Delsarte–Yudin bounds for 23 particles on the sphere S⁵ with the soft-core repulsion 1/(1 + (r/1.2)³)

N = 23 classical particles lie on the unit sphere in ℝ⁶, and r is the chord between two. The energy E sums 1/(1 + (r/1.2)³) over all 253 pairs, and E₀ is its minimum. Particles may coincide.

Bounds, including those on the energy's second difference in N, are rounded outwards (lower ones down, upper ones up). Gaps and the slack on the trial come from the printed bounds, and shares of the slack are rounded so that they add up.

Write 1/(1 + (r/1.2)³) as f(t), with t = x·y = 1 − r²/2. The zonal polynomials of S⁵ are P₁ = t, P₂ = (6t² − 1)/5, P₃ = (8t³ − 3t)/5, P₄ = (80t⁴ − 48t² + 3)/35, P₅ = (24t⁵ − 20t³ + 3t)/7, … By the addition theorem, each structure factor S_k = 1 + (2/23) Σ_pairs P_k(t) is a sum of squares. For h = Σ c_k P_k,
E = 264.5 c₀ − 11.5 h(1) + Σ_pairs (f − h) + 11.5 Σ_(k≥1) c_k S_k,
so E₀ ≥ 264.5 c₀ − 11.5 h(1) if h ≤ f and c₁, c₂, … ≥ 0. Numerically f = 0.420 + 0.394 P₁ + 0.205 P₂ + 0.0556 P₃ − 0.0111 P₄ − 0.0248 P₅ − 0.0186 P₆ + … The negative P₄ term rules out h = f.

Linear programs find h, and interval arithmetic proves h ≤ f. The dual optimum (uncertified) gives a particle w partners at each contact point t, and its first negative S_k shows the least degree worth trying next.
degree | t (w) with w ≥ 0.01 | f(t) | lower bound | next S_k ≤ −0.002 (k ≤ 14) | seconds
1 | −0.045 (22) | 0.364 | 92.01 | S₂ = −3.3 | 0.05
2 | −1 (2.7), 0.087 (19.3) | 0.178, 0.412 | 96.99 | S₃ = −2.7 | 0.06
3 | −1 (1.9), 0 (19.2), 1 (0.92) | 0.178, 0.379, 1 | 98.048 | – | 0.04

The best of 300 descents puts the particles on 12 sites, to within r = 0.02: 11 sites holding 2 and 1 site holding 1. Pairs of sites lie at t = −1 (×1), −0.996 (×5), −0.047 (×10), 0.002 (×40), 0.047 (×10). Its S_k start 0.00017, 0.039, 0.11, 5.4, 0.090, 2.9. Its verified energy gives 98.048 ≤ E₀ ≤ 98.177. Random positions average 106.374, so the correlation energy (the amount that the upper bound saves) is 8.197. Relative to the correlation energy, the gap is 75% at degree 1, 14% at 2 and 1.6% at 3.

A short certificate is exactly
h = 0.41416 + 0.3749 P₁ + 0.1746 P₂ + 0.0363 P₃,
with h ≤ f proved on 22 subintervals. It has h(1) = 0.99996 against f(1) = 1, so E₀ ≥ 98.045. Its slack on the trial is 0.132. From unrounded values, the S_k supply 94.5% of that, including S₂ (60.1%) and S₃ (33.8%). The table shares out the rest, assigning the trial's pairs to the nearest local minimum of f − h.
t | P₁, P₂, P₃ | f | h | pairs | share of slack
−1 | −1, 1, −1 | 0.17763 | 0.17756 | 22 | 1.3%
−0.0001 | −0.0001, −0.2, 6×10⁻⁵ | 0.37921 | 0.37920 | 220 | 3.9%
1 | 1, 1, 1 | 1.00000 | 0.99996 | 11 | 0.3%

The same h gives E₀ ≥ 0.20708N² − 0.49998N for every N.
N | lower | trial's sites × occupancy | upper
21 | 80.822 | 5×2 + 11×1 | 81.125
22 | 89.227 | 7×2 + 8×1 | 89.486
23 | 98.045 | 11×2 + 1×1 | 98.177
24 | 107.27856 | 12×2 | 107.28185
25 | 116.925 | 12×2 + 1×1 | 117.058
With the best bounds for 23, this puts E₀(24) − 2E₀(23) + E₀(22) between 0.15 and 0.68.

Must particles come close? If all pairs have r ≥ r₀, h ≤ f is only needed there, and degree 14 gives E ≥ 98.060 for r₀ = 0.05, E ≥ 98.092 for r₀ = 0.1 and E ≥ 98.199 for r₀ = 0.2. The last exceeds the upper bound, so every ground state has a pair with r < 0.2.